Conserved strings in a compass model in a field on an open chain of three sites

Each site has a spin ½ with Pauli matrices X, Y, Z, and a string is a product of these. Find the lowest eigenvalue E₀, and the next, of
  (a) H = −4Z₁Z₂ − 3X₂X₃ − Z₁ − Z₂ − Z₃
  (b) H = −Z₁Z₂ − X₂X₃ − X₁ − X₂ − X₃
  (c) H = X₁X₂ + Z₂Z₃ − X₁ − 2X₂ − X₃
  (d) H = 2X₁X₂ + 2Z₂Z₃ − 2X₁ − X₂ − 2X₃

Lower bounds are rounded down. Percentages come from the rounded numbers as printed.

(a) A sum Σ aP of mutually anticommuting strings squares to Σ a², so it is at least −√(Σ a²). Splitting the terms into such groups,
  −4Z₁Z₂ − 3X₂X₃ ≥ −√(16 + 9) = −5
  −Z₁ − Z₂ − Z₃ ≥ −3 (term by term)
and E₀ ≥ −8.

The independent strings q₁ = Z₁ and q₂ = Z₂Z₃ commute with each other and with every term, so each can be set to ±1. Since Z₁Z₂ = q₁·Z₂, Z₃ = q₂·Z₂, Z₁ = q₁,
  H = −q₁ − 3X₂X₃ + (−4q₁ − 1 − q₂)Z₂.
Here X₂X₃ and Z₂ anticommute. In a sector their sum is traceless, and gives a square root with either sign.

Each row is a sector. Its lowest level is the constant, if any, minus the length of each vector of coefficients.
q₁ q₂ | constant | coefficients of X₂X₃, Z₂ | lowest level
+ + | −1 | (−3, −6) | −1 − 3√5 ≈ −7.708
+ − | −1 | (−3, −4) | −6
− + | 1 | (−3, 2) | 1 − √13 ≈ −2.606
− − | 1 | (−3, 4) | −4

Each choice of the q's and of the roots' signs holds one state. So E₀ = −1 − 3√5 ≈ −7.7082, with one state. The next level is −6, and the gap is −5 + 3√5 ≈ 1.7082. The first bound was 3.8% too low.

(b) Grouping the terms,
  −Z₁Z₂ − X₂X₃ ≥ −√(1 + 1) = −√2
  −X₁ − X₂ − X₃ ≥ −3 (term by term)
and E₀ ≥ −3 − √2 ≥ −4.4143.

The independent strings q₁ = X₃ and q₂ = X₁X₂ commute with each other and with every term, so each can be set to ±1. Since X₂X₃ = q₁q₂·X₁, X₂ = q₂·X₁, X₃ = q₁,
  H = −q₁ − Z₁Z₂ + (−q₁q₂ − 1 − q₂)X₁.
Here Z₁Z₂ and X₁ anticommute. In a sector their sum is traceless, and gives a square root with either sign.

q₁ q₂ | constant | coefficients of Z₁Z₂, X₁ | lowest level
+ + | −1 | (−1, −3) | −1 − √10 ≈ −4.162
+ − | −1 | (−1, 1) | −1 − √2 ≈ −2.414
− + | 1 | (−1, −1) | 1 − √2 ≈ −0.414
− − | 1 | (−1, −1) | 1 − √2 ≈ −0.414

Each choice of the q's and of the roots' signs holds one state. So E₀ = −1 − √10 ≈ −4.1623, with one state. The next level is −1 − √2, and the gap is −√2 + √10 ≈ 1.7481. The first bound was 6.1% too low.

(c) Grouping the terms,
  −2X₂ + Z₂Z₃ ≥ −√(4 + 1) = −√5
  −X₁ + X₁X₂ − X₃ ≥ −3 (term by term)
and E₀ ≥ −3 − √5 ≥ −5.2361.

The independent strings q₁ = X₁ and q₂ = X₂X₃ commute with each other and with every term, so each can be set to ±1. Since X₁X₂ = q₁·X₂, X₃ = q₂·X₂, X₁ = q₁,
  H = −q₁ + Z₂Z₃ + (q₁ − 2 − q₂)X₂.
Here Z₂Z₃ and X₂ anticommute. In a sector their sum is traceless, and gives a square root with either sign.

q₁ q₂ | constant | coefficients of Z₂Z₃, X₂ | lowest level
+ + | −1 | (1, −2) | −1 − √5 ≈ −3.236
+ − | −1 | (1, 0) | −2
− + | 1 | (1, −4) | 1 − √17 ≈ −3.123
− − | 1 | (1, −2) | 1 − √5 ≈ −1.236

Each choice of the q's and of the roots' signs holds one state. So E₀ = −1 − √5 ≈ −3.2361, with one state. The next level is 1 − √17, and the gap is 2 + √5 − √17 ≈ 0.1130. The first bound was 62% too low.

(d) Grouping the terms,
  −2X₃ + 2Z₂Z₃ ≥ −√(4 + 4) = −2√2
  −2X₁ − X₂ + 2X₁X₂ ≥ −5 (term by term)
and E₀ ≥ −5 − 2√2 ≥ −7.8285.

As before,
  H = −2q₁ + 2Z₂Z₃ + (2q₁ − 1 − 2q₂)X₂.

q₁ q₂ | constant | coefficients of Z₂Z₃, X₂ | lowest level
+ + | −2 | (2, −1) | −2 − √5 ≈ −4.236
+ − | −2 | (2, 3) | −2 − √13 ≈ −5.606
− + | 2 | (2, −5) | 2 − √29 ≈ −3.385
− − | 2 | (2, −1) | 2 − √5 ≈ −0.236

Each choice of the q's and of the roots' signs holds one state. So E₀ = −2 − √13 ≈ −5.6056, with one state. The next level is −2 − √5, and the gap is −√5 + √13 ≈ 1.3695. The first bound was 40% too low.